A ±J spin glass on the square lattice, repeating every 30 sites

The infinite square lattice consists of the integer points (x, y), with metric R² = x² + y². Spins σ = ±1 have H = −Σ J σσ′, with bonds on the pairs at R² = 1. The couplings have periods (6,0) and (0,5). Counting x from 0 along each row, the rows y = 0 to 4 of a cell are abcdef, ghijkl, mnopqr, stuvwx, yzABCD. Two letters name a bond, which may cross into the next cell. Unless listed, J = 1.

Sample 1: J = −1 on ay, dB, fl, jp, kq, nt, pv, qw, rx, tu, uv, vB, wx, zA.
Sample 2: J = −1 on ab, cA, de, dj, ef, eC, hi, hn, kl, no, nt, xD.
Sample 3: J = −1 on ag, bz, ci, de, dB, ek, fl, fD, gm, hi, jp, ms, nt, op, ou, pq, qr, rx, sx, sy, vw, vB, wx, xD, yD, zA, AB, BC.
Sample 4: J = −1 on ag, ay, ci, de, eC, fl, jp, kl, tu, wC, yz, zA.

Bound each sample's ground-state energy per cell, E₀, over all configurations of the infinite lattice.

Per cell, E = −S + 2W, where S is the sum of the strengths |J|, and W is that sum over the broken (positive) terms. A loop with a negative product of J is frustrated: it must break a bond. If such loops are weighted so that those through each term add to at most its strength, their total weight is at most W. Those tried here repeat no letter, and loops must close in the infinite lattice.

Sample 1 has S = 60. Its shortest candidates have 4 terms (abzy, afDy, aflg, bcAz, cdBA, deCB, eflk, ijpo, klrq, mnts, mrxs, qrxw, vwCB, wxDC), and the best weights give W ≥ 15/2. Breaking ij, ms in every cell and af, ay, bz, cA, dB, fl, kl, qr, wx, wC, BC in 1/2 of the cells would pay for these, but gives cdjpoi no break. Allowing up to 6, 8 terms (44, 146 candidates) gives 47/6, 8.
The certificate puts weight 1 on afDy, bcAz, deCB, eflk, mrxs, wxDC, cdjponhi, ijkqpvuo. So E₀ ≥ −60 + 2·8 = −44.
Setting σ = +1 only on d, e, f, j, k, s, t, v, w, x, y, z, C, D breaks af, bz, cd, ij, kl, ms, wx, BC, so W = 8 and E₀ = −44. The shortest loops proved 94% of W. A ground state can break terms with spare strength only at zero density, and here these are ab, ag, bh, gh, gl, gm, lr, mn, nt, qr, qw, st, sy, tu, tz, uA, vw, vB, yz, AB.

Sample 2 has S = 60. Its shortest candidates have 4 terms (abhg, abzy, bcAz, bcih, cdBA, cdji, ghnm, hion, klrq, mnts, sxDy, wxDC), and the best weights give W ≥ 7. Breaking ab, bc, cd, io, kl, mn, xD in every cell would pay for these, but gives eflrqk no break. Allowing up to 6, 8 terms (36, 140 candidates) gives 22/3, 8.
The certificate puts weight 1 on abhg, bcAz, cdji, hion, mnts, sxDy, eflgmrqk, jklrxwvp. So E₀ ≥ −60 + 2·8 = −44.
Setting σ = +1 only on e, k, n breaks ab, cA, dj, hi, jk, kq, mn, xD, so W = 8 and E₀ = −44. The shortest loops proved 88% of W. Strength is spare on af, ay, de, dB, eC, fD, op, ou, pq, qw, tu, tz, uv, uA, vB, wC, yz, AB, BC, CD.

Sample 3 has S = 60. Its shortest candidates have 4 terms (abhg, abzy, cdji, deCB, efDC, ghnm, glrm, hion, klrq, mrxs, qrxw, stzy, tuAz, vwCB), and the best weights give W ≥ 8. Breaking ab, cd, eC, hn, lr, rx, tz, BC in every cell would pay for these, but gives cijdBA no break. Allowing up to 6, 8 terms (46, 154 candidates) gives 25/3, 9.
The certificate puts weight 1 on abzy, efDC, ghnm, klrq, mrxs, tuAz, vwCB, bcdjpoih, cijkedBA. So E₀ ≥ −60 + 2·9 = −42.
Setting σ = −1 only on b, c, e, f, g, h, p, s, t, u, v, x, A, B, and reversing all spins with each step of (6,0), breaks ab, cd, eC, hn, mr, qr, tz, vB, AB, so W = 9 and E₀ = −42. The shortest loops proved 89% of W. Strength is spare on af, ag, fl, gl, no, nt, ou, pq, pv, qw, st, sy, uv, wx, xD, yD.

Sample 4 has S = 60. Its shortest candidates have 4 terms (abhg, afDy, bcAz, bcih, cdji, dekj, efDC, ijpo, jkqp, klrq, nout, stzy, vwCB, wxDC), and the best weights give W ≥ 9.
The certificate puts weight 1 on abhg, bcAz, dekj, efDC, ijpo, klrq, nout, stzy, vwCB. So E₀ ≥ −60 + 2·9 = −42.
Setting σ = +1 only on b, e, f, g, h, i, j, k, m, n, s, t, y, z, and reversing all spins with each step of (6,0), breaks ab, bc, dj, fD, io, kq, no, wC, yz, so W = 9 and E₀ = −42. Strength is spare on af, ay, cd, ci, dB, fl, gl, gm, hi, hn, mn, mr, ms, pq, pv, qw, rx, sx, uv, uA, wx, xD, yD, AB.

All this took 0.5 s, with the cell's loops already listed.